3 to 7 fermions held together by a power-law potential in one dimension

N identical fermions move in the one-dimensional continuum at zero total momentum, with H = Σpᵢ²/2m + Σv(rᵢⱼ) over all pairs and v(r) = r⁴. Units are ħ = m = 1. All have the same spin. Bound the bottom E of the spectrum for N = 3, 4, 5 and 7.

Bounds are rounded outwards (lower ones down, upper ones up), with each boson energy in the summary rounded up. Gaps come from the printed numbers.

Pairs. At zero total momentum H is the sum over pairs of ap² + v with a = 2/N (Hall–Post), so an even pair is above that operator's lowest even level, and an odd pair above its lowest odd one. Here every pair is odd.
Stars. H is also half the sum, over each choice of a central particle, of the others moving independently around it in ap² + v with a = 1/(N − 1) (Lévy-Leblond). They must fill its levels by Pauli's rule. Let Fₙ be the sum of the lowest n, and F′ₙ the same for particles that must vanish at the centre, which see each odd level twice. A spin state with n particles then contributes [(N − n)Fₙ + nF′ₙ₋₁]/2.
Upper bounds come from determinants of oscillator orbitals, the lowest being exp(−r²/2s). With Q quanta, their internal kinetic energy is (Q + (1/2)(N − 1))/2s, and their potential energy is a sum of Talmi integrals Iₖ, the means of v in the densities r²ᵏ exp(−r²/2s). As v is convex in r², any tangent α + λr² lies below it, and that solvable problem bounds E from the same side (envelope theory).

N = 3. At a = 2/3 the even and odd levels are at least 0.809 and 2.899. So E ≥ 3 × 2.899 ≥ 8.697. At a = 1/2 the lowest states are at or above 0.667, 2.393 and 4.696, so E ≥ 1.5 F′₂ = 1.5 × 4.786 ≥ 7.179. The determinant has Q = 3 and ⟨H⟩ = 2/s + (27/8)I₁ − (9/4)I₂ + (15/8)I₃. At s = 0.223, I₀, I₁, … ≈ 0.14919, 0.74593, 1.7405, 3.1329, so ⟨H⟩ ≈ 8.969 + 4.476 and E ≤ 13.445. The tangent at r = 1.05 has α ≈ −1.2155 and λ ≈ 2.2050, so E ≥ 3α + 4√(6λ) ≥ 10.902.

N = 4. At a = 1/2 the even and odd levels are at least 0.667 and 2.393. So E ≥ 6 × 2.393 ≥ 14.35. At a = 1/3 the lowest states are at or above 0.509, 1.826, 3.584 and 5.598, so E ≥ 2 F′₃ = 2 × 9.250 ≥ 18.50. The determinant has Q = 6 and ⟨H⟩ = 3.75/s + (475/64)I₁ − (159/16)I₂ + (465/32)I₃ − (175/16)I₄ + (315/64)I₅. At s = 0.184, I₀, I₁, … ≈ 0.10157, 0.50784, 1.1850, 2.1329, 3.3517, 4.8414, so ⟨H⟩ ≈ 20.38 + 10.16 and E ≤ 30.54. The tangent at r = 1.08 has α ≈ −1.3605 and λ ≈ 2.3328, so E ≥ 6α + 7.5√(8λ) ≥ 24.23.

N = 5. At a = 2/5 the even and odd levels are at least 0.575 and 2.062. So E ≥ 10 × 2.062 ≥ 20.62. At a = 1/4 the lowest states are at or above 0.420, 1.507, 2.958, 4.621 and 6.453, so E ≥ 2.5 F′₄ = 2.5 × 12.256 ≥ 30.64. The determinant has Q = 10 and ⟨H⟩ ≈ 6/s + 750.0 s². At s = 0.159, ⟨H⟩ ≈ 37.74 + 18.96 and E ≤ 56.70. The tangent at r = 1.1 has α ≈ −1.464 and λ ≈ 2.420, so E ≥ 10α + 12√(10λ) ≥ 44.39.

N = 7. At a = 2/7 the even and odd levels are at least 0.459 and 1.648. So E ≥ 21 × 1.648 ≥ 34.60. At a = 1/6 the lowest states are at or above 0.321, 1.150, 2.257, 3.526, 4.924, 6.432 and 8.034, so E ≥ 3.5 F′₆ = 3.5 × 22.216 ≥ 77.75. The determinant has Q = 21 and ⟨H⟩ ≈ 12/s + 2940 s². At s = 0.127, ⟨H⟩ ≈ 94.49 + 47.42 and E ≤ 141.91. The tangent at r = 1.15 has α ≈ −1.749 and λ ≈ 2.645, so E ≥ 21α + 24√(14λ) ≥ 109.31.

Summary. The first bound puts every pair in the even level. The gap is between the best lower bound and the upper one, relative to the trial state's kinetic energy.
N | no Pauli rule | parity | stars | envelope | upper bound | gap
3 | 2.427 | 8.697 | 7.179 | 10.902 | 13.445 | 28% (envelope)
4 | 4.00 | 14.35 | 18.50 | 24.23 | 30.54 | 31% (envelope)
5 | 5.75 | 20.62 | 30.64 | 44.39 | 56.70 | 33% (envelope)
7 | 9.63 | 34.60 | 77.75 | 109.31 | 141.91 | 35% (envelope)
Subtracting the energy of a Gaussian state of as many bosons proves that antisymmetry costs at least 10.902 − 2.477 = 8.425 for N = 3, 24.23 − 4.09 = 20.14 for N = 4, 44.39 − 5.88 = 38.51 for N = 5 and 109.31 − 9.86 = 99.45 for N = 7.